Raising a lower bound with batches of operators: 5 electrons in 6 orbitals of H₂B···H···N=CH₂ with H1 2.46 Å from B and 1.03 Å from N

The reacting complex H₂B···H···N=CH₂, with H1 2.46 Å from B and 1.03 Å from N, in a straight line. Bond lengths in Å: N–C 1.25. We keep 5 electrons in 6 localized ROHF/def2-SVP orbitals of the doublet, and freeze the other 18. Filled in the mean field: 1 = σ(H1–N), 2 = π(N–C). Half filled: 3 = sp(B). Empty: 4 = p(B), 5 = π*(N–C), 6 = σ*(H1–N).

Let a_p and b_p remove an up and a down electron from orbital p, and E_pq = a_p†a_q + b_p†b_q. Then H = Σ h_pq E_pq + ½ Σ (pq|rs) (E_pq E_rs − δ_qr E_ps) is defined by these rounded integrals, with h_pq = h_qp and (pq|rs) = (qp|rs) = (rs|pq). Any others are set to zero. That can drop small repulsion integrals, apart from their mean field, which we add to h. With that and the rounding, this H is only a model of the active space. Energies are in millihartree.
h11 = −2637, h22 = −1975, h33 = −1174, h44 = −930, h55 = −1620, h66 = −1604, h13 = 83, h16 = 175, h24 = 10, h25 = −314, h36 = −162, h45 = 1
(11|11) = 762, (11|22) = 443, (11|33) = 235, (11|44) = 180, (11|55) = 438, (11|66) = 676, (22|22) = 501, (22|33) = 166, (22|44) = 137, (22|55) = 504, (22|66) = 410, (33|33) = 498, (33|44) = 421, (33|55) = 162, (33|66) = 263, (44|44) = 481, (44|55) = 133, (44|66) = 202, (55|55) = 541, (55|66) = 408, (66|66) = 661
(12|12) = 24, (13|13) = 8, (15|15) = 24, (16|16) = 167, (25|25) = 152, (26|26) = 13, (34|34) = 38, (36|36) = 19, (46|46) = 2, (56|56) = 16
(11|13) = −46, (11|16) = −43, (11|24) = −3, (11|25) = 137, (11|36) = 56, (11|45) = −2, (22|13) = −30, (22|16) = −92, (22|24) = −5, (22|25) = 43, (22|36) = 38, (33|13) = 21, (33|16) = 35, (33|24) = 2, (33|25) = 19, (33|36) = −46, (44|13) = 16, (44|16) = 23, (44|24) = 3, (44|25) = 12, (44|36) = −47, (55|13) = −31, (55|16) = −99, (55|24) = −6, (55|25) = 16, (55|36) = 38, (66|13) = −30, (66|16) = −8, (66|24) = −3, (66|25) = 126, (66|36) = 51, (66|45) = −2
(12|15) = 23, (12|23) = −3, (12|26) = −14, (12|34) = 2, (12|35) = −3, (12|56) = −16, (13|16) = 24, (13|25) = −14, (13|36) = −7, (14|34) = 2, (15|23) = −2, (15|26) = −14, (15|35) = −3, (15|56) = −17, (16|24) = 2, (16|25) = −52, (16|36) = −12, (23|26) = 2, (23|56) = 2, (25|36) = 15, (25|45) = −3, (26|35) = 2, (26|56) = 14, (34|46) = −8, (35|56) = 2

E₀ is the lowest energy of this finite-basis H for 5 electrons with total spin 1/2. ⟨H⟩ is linear in the moments γ_pq = ⟨E_pq⟩ and Γ(pq|rs) = ⟨E_pq E_rs⟩ − δ_qr γ_ps, the spin-free one- and two-electron reduced density matrices (RDMs). As H is real, we can take the state to be real, with γ_pq = γ_qp and Γ(pq|rs) = Γ(rs|pq) = Γ(qp|sr). Minimizing ⟨H⟩ over all values of the moments that meet a chosen set of necessary conditions is a semidefinite program, and gives a lower bound (the variational 2-RDM method, or bootstrap).

Our operators are the excitations E_pq, the triplet excitations M_pq = √6 b_p†a_q, the singlet pairs S_pq = b_q a_p + b_p a_q, the triplet pairs T_pq = √6 a_q a_p, the hole pairs S† and T†, and c_p = √2 a_p and c†. The square roots only clear fractions. Averaging a state over all directions of its spin leaves γ and Γ unchanged, so we always do so, for trial states too. Then γ and Γ determine the averages of our operators' products.

The N-representability conditions that we impose are:
- Sum rules, two for the number of electrons and one for the total spin: Σ γ_pp = 5, Σ_r Γ(pq|rr) = 4γ_pq and Σ Γ(pq|qp) = −4.
- Box bounds: 0 ≤ γ_pp ≤ 2, 0 ≤ Γ(pp|qq) ≤ 4, and any other γ is within ±1 and Γ within ±2.
- ⟨A†A⟩ ≥ 0 for each single operator A above.
- The square O†O has ⟨O†O⟩ ≥ 0 for every real combination O of the operators in a chosen basis, so that their moment matrix ⟨A†B⟩ is positive semidefinite. It has a block for each type of operator, and the constant 1 counts as type E. Complete blocks give the P (S, T), Q (S†, T†) and G (E, M) conditions.

This H is small enough to diagonalize, so we do that first. To make a trial state, we take the main kets of the exact lowest state, and optimize and round their amplitudes. This trial state, which we don't normalize, gives an upper bound. In its kets, pq creates the singlet pair a_p†b_q† + a_q†b_p†, pp creates a_p†b_p†, and a lone p creates a_p†.
ψ = 100|11 22 3⟩ − 20|11 55 3⟩ − 9|22 66 3⟩ − 2|12 56 3⟩ + 2|22 33 6⟩ + 2|55 66 3⟩ − |11 25 6⟩ + |16 25 3⟩ − |22 36 1⟩ − |22 55 3⟩ − |25 33 1⟩
Its energy is U ≈ −6666.906, and its correlation energy, counted from its first ket, is 50. The orbitals hold 1.98, 1.92, 1.00, 0.00, 0.08 and 0.02 electrons. By the gap we mean U minus the lower bound, and by a gain or loss a rise or fall of the lower bound. We also solve with complete blocks beforehand, and use that bound and E₀ to judge our progress and decide when to stop.

We start from the 100 operators that come nearest to annihilating ψ, and add 10 by a quick search that, after each solve, takes the candidate with the highest estimated gain per operator. That gives this basis:
Block E: all but the constant, E11, E22, E31, E32, E41, E42, E43, E53 and E63
Block M: all but M31, M32, M33, M42, M43, M51, M52, M53, M61, M62 and M63
Block S: all but S12, S13 and S23
Block S†: all but S34†, S35†, S36†, S44†, S45†, S46†, S55† and S56†
Block T: all but T12 and T23
Block T†: all but T34†, T35†, T36†, T45†, T46† and T56†
Block c: c4, c5, c6
Block c†: c1†, c2†
The bound is then −6751.5.

For a large molecule, one solve for each operator is too slow, so here we add batches of up to 5. A candidate is an operator or small group that would give its block a negative eigenvalue at the minimizer, and its square is that of the lowest eigenvector. In each round we shortlist up to 80 candidates, by cheap estimates that use ψ. Choices are made before rounding, and ties or very near ties are broken arbitrarily. Gains, losses and computed bounds follow from the rounded gaps, so a very small gain or loss shows as zero. Moments, matrix entries, weights and other diagnostics are each rounded from unrounded values, so they can disagree in the last digits, or show as zero when small. Numbers are computed in floating point unless they are called proved. Proved bounds are rounded outwards, and the windows between them come from the printed numbers, as do percentages. By the minimizer we mean the optimal moments, taken near their analytic centre if they aren't unique.

If a square averages to −v at the minimizer, forcing it up to zero should raise the bound by about kv²/2, where k is its stiffness. A new operator often gains more than that, since it allows other squares too. One extra solve gives the stiffness of every square: 1/k = gᵀ(∇²Φ)⁻¹g, where g is the gradient of that average with respect to the independent moments, and Φ = −μ Σ log det is the interior-point solver's barrier, summed over the blocks and scalar inequalities, at the central path's point with μ = gap/200.

Candidates can overlap, if they push the minimizer the same way. With C_ij = g_iᵀ(∇²Φ)⁻¹g_j, the overlap of two is C_ij/√(C_ii C_jj), and a batch's joint estimate is the maximum of w·v − wᵀCw/2 over weights w ≥ 0. We fill batches in several ways: by violation per operator, by estimate per operator, by whatever adds most to the joint estimate per operator, and by estimate within each of the two most promising blocks, if that gives a full batch that is new. To offset the factors √6, we divide the violations in blocks M, T and T† by 3 before comparing them. We then solve again for each batch and keep the best. The gains of single candidates and pairs are shown only for comparison, and the pairs are mostly those with the lowest and highest overlaps.

The dual solution is a certificate: it writes ⟨H⟩ as the bound plus nonnegative terms, such as weighted squares. A term's slack is its value in ψ, so the slacks add up to the gap and show where the bound, or ψ, falls short. In a tight certificate, an operator's square can therefore have a large weight only if the operator nearly annihilates ψ. A certificate's split into squares isn't unique, so squares that we quote in different places can come from different splits.

Round 1. The gap is 84.6.
Slack in each block or other part of the certificate, leaving out any that rounds to zero: E 34, M 9, S 21, S† 10, T 8, T† 3.
Terms with most slack, taking at most one from each block: the square of E16 − 0.47 E25 − 0.34 E55 − 0.27 E52 + … with weight 146 has 20; the square of S16 − 0.62 S55 − 0.45 S25 − 0.39 S36 + … with weight 59 has 13.
The candidates in any of the batches:
add | lowest eigenvector of the enlarged matrix | eigenvalue −v | eigenvector's square in ψ | k | kv²/2 | gain
1 | 0.5 E16 + 0.5 E33 + 0.3 E44 − 0.5 + … | −0.31 | 0.047 | 1300 | 62 | 61.0
E11 | 0.6 E33 + 0.5 E16 − 0.4 E11 + 0.3 E44 + … | −0.46 | 0.095 | 420 | 44 | 58.2
E22 | 0.6 E33 + 0.5 E16 − 0.5 E22 + 0.3 E13 + … | −0.72 | 0.22 | 130 | 34 | 59.0
E31 | 0.8 E36 − 0.5 E31 + 0.3 E25 + 0.1 E33 + … | −0.44 | 0.26 | 44 | 4.3 | 9.8
E63 | 0.9 E13 − 0.4 E63 − 0.2 E52 + 0.1 E61 + … | −0.27 | 0.25 | 62 | 2.3 | 5.2
M52 | 0.6 M13 − 0.5 M36 − 0.4 M25 + 0.4 M52 + … | −0.58 | 0.43 | 14 | 2.4 | 4.8
S13 | 0.7 S44 + 0.6 S13 − 0.3 S55 − 0.3 S36 + … | −0.91 | 0.36 | 10 | 4.1 | 4.0
S35† | 0.8 S12† − 0.5 S35† − 0.3 S15† − 0.2 S26† + … | −0.34 | 0.22 | 19 | 1.1 | 1.0
S36† | 0.7 S11† + 0.5 S16† + 0.4 S36† − 0.3 S13† + … | −0.18 | 0.16 | 160 | 2.6 | 4.1
S44† | 0.9 S13† + 0.3 S33† + 0.3 S44† − 0.05 S11† + … | −0.24 | 0.35 | 24 | 0.7 | 1.7
S55† | 0.9 S22† − 0.4 S13† + 0.3 S55† + 0.2 S11† + … | −0.27 | 0.028 | 130 | 4.7 | 11.4
S56† | 0.9 S12† − 0.3 S26† − 0.3 S23† − 0.2 S56† + … | −0.058 | 0.079 | 430 | 0.7 | 1.5
Some pairs of them:
one | other | overlap | gain from both
1 | E22 | 0.91 | 66.8
E31 | E63 | 0.90 | 11.7
M52 | S36† | −0.03 | 8.9
M52 | S55† | −0.42 | 18.2
The batches:
filled by | candidates | sum of estimates | joint estimate | gain
most violated | S13; E22; E11; E31; S35† | 87.5 | 51 | 73.3
highest estimates | 1; E11; E22; S55†; E31 | 149.0 | 66 | 73.2
best joint estimate | 1; E63; S55†; S56†; M52 | 72.1 | 77 | 73.9
block E only | 1; E11; E22; E31; E63 | 146.6 | 65 | 73.7
block S† only | S55†; S36†; S35†; S56†; S44† | 9.8 | 15 | 23.4
We keep the constant, E63, M52, S55† and S56†. The new certificate has E63 in the square of E25 − 0.91 E13 − 0.85 E44 + 0.18 E63 + …, with weight 44, and its cross terms with E63 supply all of the coefficient −14 of Γ(13|36) in ⟨H⟩.

Round 2. The gap is 10.66.
Slack by part: E 5.2, M 1.9, S 1.3, S† 1.1, T 0.6, T† 0.6.
The candidates in any of the batches:
add | eigenvector | −v | in ψ | k | kv²/2 | gain
E22 | 0.6 E33 − 0.5 E55 − 0.4 E22 + 0.3 + … | −0.011 | 0.0033 | 2800 | 0.17 | 1.13
E31 | 0.6 E36 + 0.5 E25 − 0.4 E16 − 0.2 E31 + … | −0.044 | 0.043 | 36 | 0.03 | 3.26
E43 | E14 − 0.3 E26 + 0.1 E43 − 0.07 E46 + … | −0.019 | 0.020 | 240 | 0.04 | 0.25
M31 | 0.7 M11 + 0.5 M16 + 0.3 M22 − 0.1 M31 + … | −0.028 | 0.054 | 26 | 0.01 | 0.39
M43 | M14 + 0.1 M15 − 0.1 M43 + 0.08 M46 + … | −0.054 | 0.059 | 72 | 0.10 | 0.27
M61 | 0.7 M16 − 0.6 M25 + 0.5 M13 − 0.1 M61 + … | −0.079 | 0.022 | 910 | 2.8 | 2.08
M62 | 0.7 M14 − 0.4 M64 − 0.3 M12 − 0.05 M62 + … | −0.010 | 0.020 | 380 | 0.02 | 0.05
M63 | 0.9 M13 − 0.2 M55 − 0.2 M66 + 0.07 M63 + … | −0.015 | 0.039 | 880 | 0.10 | 0.18
S13 | 0.7 S44 − 0.4 S36 + 0.4 S33 + 0.3 S13 + … | −0.13 | 0.10 | 76 | 0.64 | 1.34
S35† | 0.7 S15† + 0.5 S12† + 0.4 S23† − 0.08 S35† + … | −0.0064 | 0.022 | 6.3 | <0.01 | 0.07
S36† | 0.8 S11† − 0.4 S13† − 0.3 S16† + 0.2 S36† + … | −0.058 | 0.045 | 490 | 0.82 | 1.49
S44† | 0.6 S22† + 0.5 S16† + 0.5 S25† − 0.03 S44† + … | −0.0027 | 0.0083 | 1100 | <0.01 | 0.03
S45† | 0.9 S25† + 0.3 S16† − 0.3 S11† − 0.03 S45† + … | −0.0017 | 0.0063 | 3000 | <0.01 | 0.03
S46† | S12† − 0.1 S56† + 0.08 S15† + 0.023 S46† + … | −0.0010 | 0.0086 | 6600 | <0.01 | 0.01
T36† | 0.8 T16† + 0.6 T13† − 0.1 T36† + … | −0.035 | 0.039 | 370 | 0.23 | 0.57
Some pairs of them:
one | other | overlap | gain from both
E31 | M31 | −0.92 | 3.48
E43 | M43 | 0.68 | 0.31
E43 | S44† | 0.09 | 0.26
M43 | S13 | 0.68 | 1.34
The batches:
filled by | candidates | sum of estimates | joint estimate | gain
most violated | S13; S36†; E31; M61; E43 | 4.33 | 3.3 | 5.45
highest estimates | M61; S36†; S13; T36†; E22 | 4.66 | 3.3 | 4.40
best joint estimate | M61; S13; E22; S46†; S36† | 4.43 | 3.4 | 4.35
block M only | M61; M43; M63; M62; M31 | 3.03 | 2.9 | 3.02
block S† only | S36†; S45†; S44†; S46†; S35† | 0.82 | 0.85 | 1.98
We keep E31, E43, M61, S13 and S36†.

Round 3. The gap is 5.21.
Terms with most slack: the square of E12 + 0.89 E56 − 0.49 E65 − 0.47 E21 + … with weight 33 has 0.8; the square of T16 − 0.14 T36 + … with weight 148 has 0.5; the square of S16 + 0.78 S36 + 0.53 S66 − 0.29 S33 + … with weight 25 has 0.38.
The candidates in any of the batches:
add | eigenvector | −v | in ψ | k | kv²/2 | gain
E11 | 0.5 E25 + 0.4 E66 + 0.4 E11 − 0.6 + … | −0.0018 | 0.00088 | 44000 | 0.07 | 0.92
E11, E22 | 0.5 E55 + 0.5 E22 − 0.4 E66 − 0.4 E11 + … | −0.0085 | 0.00062 | 3800 | 0.14 | 0.92
E22 | 0.6 E33 − 0.5 E55 − 0.5 E22 + 0.4 + … | −0.0042 | 0.0014 | 5600 | 0.05 | 0.92
E32 | 0.6 E12 + 0.4 E34 − 0.3 E15 + 0.04 E32 + … | −0.0012 | 0.0088 | 54 | <0.01 | 0.01
E41 | 0.7 E26 − 0.4 E15 − 0.3 E56 − 0.013 E41 + … | −0.00027 | 0.0056 | 2100 | <0.01 | 0.01
E42 | 0.9 E16 + 0.3 E44 − 0.2 E13 + 0.03 E42 + … | −0.0015 | 0.0049 | 13000 | 0.01 | 0.10
M31 | 0.6 M25 + 0.5 M36 + 0.4 M11 + 0.06 M31 + … | −0.0085 | 0.018 | 90 | <0.01 | 0.09
M33 | 0.9 M16 + 0.2 M13 − 0.2 M25 + 0.1 M33 + … | −0.027 | 0.028 | 7.4 | <0.01 | 0.69
M51 | 0.7 M64 + 0.5 M26 − 0.3 M15 + 0.03 M51 + … | −0.00072 | 0.0044 | 1200 | <0.01 | 0.00
M62 | 0.8 M14 − 0.4 M15 − 0.3 M64 − 0.03 M62 + … | −0.0034 | 0.0037 | 1000 | 0.01 | 0.02
M63 | 0.6 M13 − 0.5 M25 − 0.4 M16 + 0.05 M63 + … | −0.0054 | 0.020 | 2500 | 0.04 | 0.08
S35† | S12† − 0.08 S56† − 0.07 S35† − 0.03 S14† + … | −0.0043 | 0.0053 | 2400 | 0.02 | 0.03
T36† | T16† + 0.04 T36† + … | −0.0020 | 0.0083 | 12000 | 0.02 | 0.10
Some pairs of them:
one | other | overlap | gain from both
E22 | E42 | −0.02 | 1.02
E32 | M33 | −0.97 | 0.75
E32 | S35† | 0.27 | 0.04
E42 | M62 | 0.44 | 0.10
The batches:
filled by | candidates | sum of estimates | joint estimate | gain
most violated | M33; S35†; E11, E22; M31 | 0.16 | 0.16 | 1.98
highest estimates | E11; E22; M63; T36†; S35† | 0.20 | 0.23 | 1.13
best joint estimate | E11; M63; E22; S35†; E42 | 0.19 | 0.23 | 1.21
block E only | E11; E22; E42; E41; E32 | 0.13 | 0.13 | 1.03
block M only | M63; M62; M31; M33; M51 | 0.05 | 0.05 | 0.87
We keep E11, E22, M31, M33 and S35†. The sum E11 + E66 counts the electrons in σ(H1–N) and σ*(H1–N) together, and that number fluctuates much less than its parts: its variance is 0.0011 in ψ, against 0.037 for E11 alone. The new certificate has E11 in the square of E11 + 0.96 E66 + 0.29 E25 + 0.07 E52 − 3.02 + …, with weight 319, and its cross terms with E11 supply 227 of the coefficient 274 of Γ(11|25) in ⟨H⟩.

With 15 operators added, the bound is −6670.14 and the gap is 3.23. We stop here, because little is left to gain in this way.

To judge what completing one block would gain, we can add up kv²/2 over the negative eigenvectors that it would have at the last minimizer:
block | lowest eigenvalue | Σ kv²/2 | gain
E | −0.0024 | 0.04 | 0.16
M | −0.0033 | 0.02 | 0.06
S | −0.0069 | 0.02 | 0.04
S† | −0.00092 | <0.01 | 0.01
T | −0.00087 | <0.01 | 0.00
T† | −0.00045 | <0.01 | 0.01
Completing every block, which gives all of P, Q and G, would leave a gap of 3.02. Adding the T1 and T2 conditions as well, ⟨O†O + OO†⟩ ≥ 0 for every cubic O, would leave 0.608.

The sum-of-squares certificate for the conditions that we chose, rounded to rational numbers and verified in exact arithmetic, proves E₀ ≥ −6670.14. These are some of its main squares:
weight | operator | slack
451 | E16 − 0.22 E55 − 0.21 E22 + 0.45 + … | 0.17
318 | E11 + 0.96 E66 + 0.54 E55 − 3.01 + … | 0.22
182 | E25 − 0.34 E55 − 0.32 E22 + 0.58 + … | 0.32
104 | M16 − 0.1 M61 − 0.09 M36 + 0.08 M55 + … | 0.17
94 | E55 + E22 − 0.13 E13 − 1.86 + … | 0.08
29 | S55 + 0.36 S66 + 0.2 S22 − 0.13 S16 + … | 0.05
The sum E22 + E55 counts the electrons in π(N–C) and π*(N–C) together, and that number fluctuates much less than its parts: its variance is 0.0004 in ψ, against 0.15 for E55 alone.
The sum E11 + E66 counts the electrons in σ(H1–N) and σ*(H1–N) together, and that number fluctuates much less than its parts: its variance is 0.0011 in ψ, against 0.035 for E66 alone.
To see why M16 and M61 go together, note that M16|22 66 3⟩ = −M61|11 22 3⟩. These kets have amplitudes −9 and 100 in ψ, so they cancel in M16 − 0.09 M61. Its square averages to 0.0038 in ψ, against 0.052 for M16 alone.

With the trial state, we have proved −6670.14 ≤ E₀ ≤ −6666.90, a window of 3.24, or 6.5% of ψ's correlation energy. Our earlier diagonalization gave E₀ ≈ −6667.36, so the lower bound is off by 2.78 and the upper by 0.46.